The electric field gradient at N1 in 1,2-azaborine from energy bounds alone

1,2-Azaborine, C₄H₆BN, is the planar ring NH–BH–CH–CH–CH–CH, numbered 1 to 6 in that order. The ring atoms lie on a circle in the yz plane, with z pointing from its centre to N1 and numbers increasing from +z towards +y, and outside bonds are radial. It has N1–B2 = 1.44, B2–C3 = 1.52, C3–C4 = 1.38, C4–C5 = 1.42, C5–C6 = 1.37, C6–N1 = 1.36, N–H = 1.01, B–H = 1.19 and C–H = 1.09 Å. Ĥ is the Coulomb Hamiltonian of 6 π electrons (36 more are frozen) in 6 orbitals: π₁² π₂² π₃² of Hartree–Fock (RHF) in cc-pVDZ, and the 3 virtual π combinations closest to the STO-3G space. Its rounded integrals define a finite-basis problem, not the continuum one. Energies are in mEh, with totals counted from E(RHF) = −234.153 Eh. The Fock levels are π₁ −533 (47% on N1), π₂ −390 (36% on C4), π₃ −299 (30% on C3), π₄ 212 (30% on C4), π₅ 279 (42% on B2) and π₆ 458. Percentages are uncertified weights of orbitals on atoms and, below, of vectors in excitations i → a of the RHF determinant (only the largest are listed).

ψ is the lowest of 175 ¹A′ states (in Cs), and A is the electric field gradient at N1, Σq(3x² − r²)/r⁵ over all other charges q, about that nucleus (in a.u.). Operators are projected on these states. Enclose ⟨A⟩ in ψ from the concavity of the lowest energy of Ĥ + λA, using a sharp floor under the second level and these trial states, found anew at each λ in fixed orbitals: configuration interaction truncated by excitation rank. Bounds are rounded outwards. Widths are taken from the printed bounds; other table entries, intermediate steps and diagnostics use unrounded values.

As exceptions, the worked example's bounds on ⟨A⟩, its δ, each λ* and ratios quoted in the text come from the printed numbers. The Ritz bound U is rounded up, and Temple's L down.

Shell by shell, RHF gives 2.5677 (nuclei and frozen electrons) − 2×0.8884 (π₁) − 2×0.5061 (π₂) − 2×0.0904 (π₃) ≈ −0.402. A's spectrum lies between A₋ = −2.26 and A₊ = 2.65. With ψ as a trial state, the lowest ¹A′ level of Ĥ + λ(A + 0.4) obeys E₀(λ) ≤ E₀(0) + λ(⟨A⟩ + 0.4). So ⟨A⟩ is enclosed by a Ritz bound U ≥ E₀(0) and Temple's L = E − σ²/(β − E) ≤ E₀(±λ), where E and σ are a trial state's mean energy and spread. β is the second level (at λ = 0, 57% π₃ → π₄) rounded down, and is proved by an untimed Cholesky factorization after lifting the lowest state. λ is in mEh per a.u.

CISDT (120 functions) has U = −51.42. At λ = 50, L = −60.355 − 46.018²/(207 + 60.355) ≈ −68.28, so ⟨A⟩ ≥ −0.4 + (−68.28 + 51.42)/50 ≈ −0.74. At λ = −50, L = −67.087 − 52.973²/(201 + 67.087) ≈ −77.56, so ⟨A⟩ ≤ −0.4 + (−51.42 + 77.56)/50 ≈ 0.13.
λ | E | σ | β | L | ⟨A⟩
−200 | −241.47 | 45.2 | 36 | −248.83 | ≤ 0.59
−100 | −105.87 | 50.1 | 165 | −115.15 | ≤ 0.24
−50 | −67.09 | 53.0 | 201 | −77.56 | ≤ 0.13
−20 | −54.76 | 52.5 | 213 | −65.04 | ≤ 0.29
−10 | −52.59 | 51.9 | 215 | −62.66 | ≤ 0.73
0 | −51.42 | 51.1 | 216 | −61.21 | –
10 | −51.25 | 50.2 | 216 | −60.70 | ≥ −1.33
20 | −52.07 | 49.2 | 215 | −61.14 | ≥ −0.89
50 | −60.35 | 46.0 | 207 | −68.28 | ≥ −0.74
100 | −91.85 | 43.3 | 175 | −98.88 | ≥ −0.88
200 | −202.20 | 55.6 | 54 | −214.29 | ≥ −1.22

Summed over excited states, the uncertified curvature −E₀″(0) is χ = 2×0.424²/270 (57% π₃ → π₄) + 2×0.589²/384 (34% π₂ → π₅) + 2×0.567²/422 (47% π₂ → π₄) + 2×0.753²/556 (47% π₂ → π₆) + … ≈ 0.00990. If the uncertainty δ = U − L(0) = 9.79 and χ stayed constant, ±λ would give a width of 2δ/λ + χλ, which is least, 0.88, at λ* = √(19.58/0.00990) ≈ 44. Of the actual 0.87, rounding aside, about 57% comes from curvature, 36% from the errors of L and the rest from the error of U.

For each trial space, trying round λ in a range set by λ*, the excitation gap and A's spread, and with the width in units of 0.0745, the distance from RHF's −0.4022 to the uncertified true −0.3277:
trial | dimension | ms each | δ | λ* | best λ tried | lower | upper | width
RHF | 1 | <0.1 | 200 | 200 | ±100 | A₋ | A₊ | 66
CISD | 55 | 0.6 | 13 | 51 | ±50 | −0.9 | 0.3 | 16
CISDT | 120 | 0.9 | 9.8 | 44 | ±50 | −0.74 | 0.13 | 12
CISDTQ | 165 | 1 | 0.13 | 5.1 | ±5 | −0.38 | −0.27 | 1.5
CISDTQ5 | 174 | 2 | 0.083 | 4.1 | ±5 | −0.369 | −0.285 | 1.1

From CISDT to CISDTQ5, δ shrinks 120-fold and the width 10-fold. The RHF value, −0.4022, is first excluded by CISDTQ, and CISDTQ5 proves that correlation in this space raises ⟨A⟩ by 0.033 to 0.118 a.u. ⟨A⟩ is negative, as CISDTQ is the first to prove. Of the uncertified shift, 0.0745, changes of occupation (chiefly π₂ −0.049, π₃ −0.067, π₄ +0.068, π₅ +0.045 and π₆ +0.027) supply 0.0042. The other 0.0703 is off-diagonal, A_pq times the density matrix, with its largest terms from π₁–π₄ (2×0.725×0.0214 ≈ 0.031), π₂–π₄ (2×0.544×0.0249 ≈ 0.027) and π₁–π₆ (2×0.541×0.0135 ≈ 0.015).